Bounding H² instead of H: eight Majorana fermions with five couplings

The γᵢ are Hermitian, with γᵢγⱼ + γⱼγᵢ = 2δᵢⱼ, and act on 16 states, of both fermion parities. A string is a Hermitian product such as iγ₁γ₂, and squares to 1. Enclose the lowest eigenvalue E₀ of
  (a) H = −3iγ₁γ₆ + γ₁γ₂γ₅γ₆ + γ₁γ₂γ₆γ₈ − γ₃γ₄γ₆γ₇ + 2γ₅γ₆γ₇γ₈
  (b) H = 2iγ₁γ₆ + γ₁γ₂γ₅γ₆ + 2γ₁γ₂γ₆γ₈ + 3γ₃γ₄γ₆γ₇ − 2γ₅γ₆γ₇γ₈

Bounds are rounded outwards (lower ones down, upper ones up). Percentages come from the rounded numbers as printed.

(a) A sum Σ aP of mutually anticommuting strings squares to Σ a², so it is at least −√(Σ a²). Splitting the terms into such groups,
  −3iγ₁γ₆ + 2γ₅γ₆γ₇γ₈ ≥ −√(9 + 4) = −√13
  γ₁γ₂γ₅γ₆ − γ₃γ₄γ₆γ₇ + γ₁γ₂γ₆γ₈ ≥ −√(1 + 1 + 1) = −√3
and E₀ ≥ −√3 − √13 ≥ −5.3377.

In H², only commuting pairs leave cross terms:
  2(−3iγ₁γ₆)(γ₁γ₂γ₅γ₆) = 6iγ₂γ₅
  2(−3iγ₁γ₆)(γ₁γ₂γ₆γ₈) = −6iγ₂γ₈
  2(γ₁γ₂γ₅γ₆)(2γ₅γ₆γ₇γ₈) = −4γ₁γ₂γ₇γ₈
  2(γ₁γ₂γ₆γ₈)(2γ₅γ₆γ₇γ₈) = 4γ₁γ₂γ₅γ₇
  2(−γ₃γ₄γ₆γ₇)(2γ₅γ₆γ₇γ₈) = 4γ₃γ₄γ₅γ₈
So H² = 16 + 6iγ₂γ₅ − 6iγ₂γ₈ − 4γ₁γ₂γ₇γ₈ + 4γ₁γ₂γ₅γ₇ + 4γ₃γ₄γ₅γ₈.

Grouping again,
  6iγ₂γ₅ − 6iγ₂γ₈ + 4γ₃γ₄γ₅γ₈ ≤ √(36 + 36 + 16) = 2√22
  4γ₁γ₂γ₅γ₇ − 4γ₁γ₂γ₇γ₈ ≤ √(16 + 16) = 4√2
Thus H² ≤ 16 + 4√2 + 2√22 and E₀ ≥ −5.5712.

Squaring once more helps. B = H² − 16 has B² = 120,
so B ≤ 2√30 and E₀ ≥ −5.1918.

For an upper bound, start from the uniform mixture with iγ₂γ₅ = iγ₁γ₆ = 1. With c = cos θ and s = sin θ, U = exp(iθG/2) has U†PU = cP + i·sPG if P anticommutes with G. Apply U in turn for
  G = γ₁γ₅γ₇γ₈, c₁ = 4/5, s₁ = −3/5
  G = iγ₅γ₈, c₂ = 21/29, s₂ = −20/29
  G = iγ₁γ₂γ₃γ₄γ₅γ₇, c₃ = 40/41, s₃ = −9/41
Only products of the fixed strings have nonzero means in the starting state, so ⟨iγ₁γ₆⟩ = c₁c₃ = 32/41, ⟨γ₁γ₂γ₅γ₆⟩ = −c₂c₃ = −840/1189, ⟨γ₁γ₂γ₆γ₈⟩ = s₂ = −20/29, ⟨γ₃γ₄γ₆γ₇⟩ = −c₂s₃ = 189/1189, ⟨γ₅γ₆γ₇γ₈⟩ = s₁ = −3/5. This gives ⟨H⟩ = −3·(32/41) − 840/1189 − 20/29 − 189/1189 + 2·(−3/5) = −739/145 ≤ −5.0965.

Hence −5.1918 ≤ E₀ ≤ −5.0965, a gap of 1.9% of the trial energy's depth below the spectrum's mean (at 0). Numerically (uncertified) E₀ ≈ −5.19177, so the upper bound has over 99% of the slack.

(b) Grouping the terms,
  2iγ₁γ₆ − 2γ₅γ₆γ₇γ₈ ≥ −√(4 + 4) = −2√2
  γ₁γ₂γ₅γ₆ + 3γ₃γ₄γ₆γ₇ + 2γ₁γ₂γ₆γ₈ ≥ −√(1 + 9 + 4) = −√14
and E₀ ≥ −2√2 − √14 ≥ −6.5701.

The cross terms are
  2(2iγ₁γ₆)(γ₁γ₂γ₅γ₆) = −4iγ₂γ₅
  2(2iγ₁γ₆)(2γ₁γ₂γ₆γ₈) = 8iγ₂γ₈
  2(γ₁γ₂γ₅γ₆)(−2γ₅γ₆γ₇γ₈) = 4γ₁γ₂γ₇γ₈
  2(2γ₁γ₂γ₆γ₈)(−2γ₅γ₆γ₇γ₈) = −8γ₁γ₂γ₅γ₇
  2(3γ₃γ₄γ₆γ₇)(−2γ₅γ₆γ₇γ₈) = 12γ₃γ₄γ₅γ₈
So H² = 22 − 4iγ₂γ₅ + 8iγ₂γ₈ + 4γ₁γ₂γ₇γ₈ − 8γ₁γ₂γ₅γ₇ + 12γ₃γ₄γ₅γ₈.

Grouping again,
  −4iγ₂γ₅ + 4γ₁γ₂γ₇γ₈ ≤ √(16 + 16) = 4√2
  −8γ₁γ₂γ₅γ₇ + 8iγ₂γ₈ + 12γ₃γ₄γ₅γ₈ ≤ √(64 + 64 + 144) = 4√17
Thus H² ≤ 22 + 4√2 + 4√17 and E₀ ≥ −6.6445.

Squaring once more helps. B = H² − 22 has B² = 304,
so B ≤ 4√19 and E₀ ≥ −6.2798.

For an upper bound, start from the uniform mixture with γ₃γ₄γ₆γ₇ = −1, γ₅γ₆γ₇γ₈ = 1. Apply U in turn for
  G = iγ₁γ₂γ₃γ₄γ₇γ₈, c₁ = 4/5, s₁ = −3/5
  G = γ₁γ₅γ₇γ₈, c₂ = 12/13, s₂ = 5/13
  G = iγ₁γ₂γ₃γ₄γ₅γ₇, c₃ = 24/25, s₃ = −7/25
Then ⟨iγ₁γ₆⟩ = −s₂c₃ = −24/65, ⟨γ₁γ₂γ₅γ₆⟩ = c₁c₂s₃ = −336/1625, ⟨γ₁γ₂γ₆γ₈⟩ = s₁ = −3/5, ⟨γ₃γ₄γ₆γ₇⟩ = −c₁c₂c₃ = −1152/1625, ⟨γ₅γ₆γ₇γ₈⟩ = c₂ = 12/13. This gives ⟨H⟩ = 2·(−24/65) − 336/1625 + 2·(−3/5) + 3·(−1152/1625) − 2·(12/13) = −9942/1625 ≤ −6.1181.

Hence −6.2798 ≤ E₀ ≤ −6.1181, a gap of 2.6% of the trial energy's depth below the spectrum's mean (at 0). Numerically E₀ ≈ −6.27978, so the upper bound has over 99% of the slack.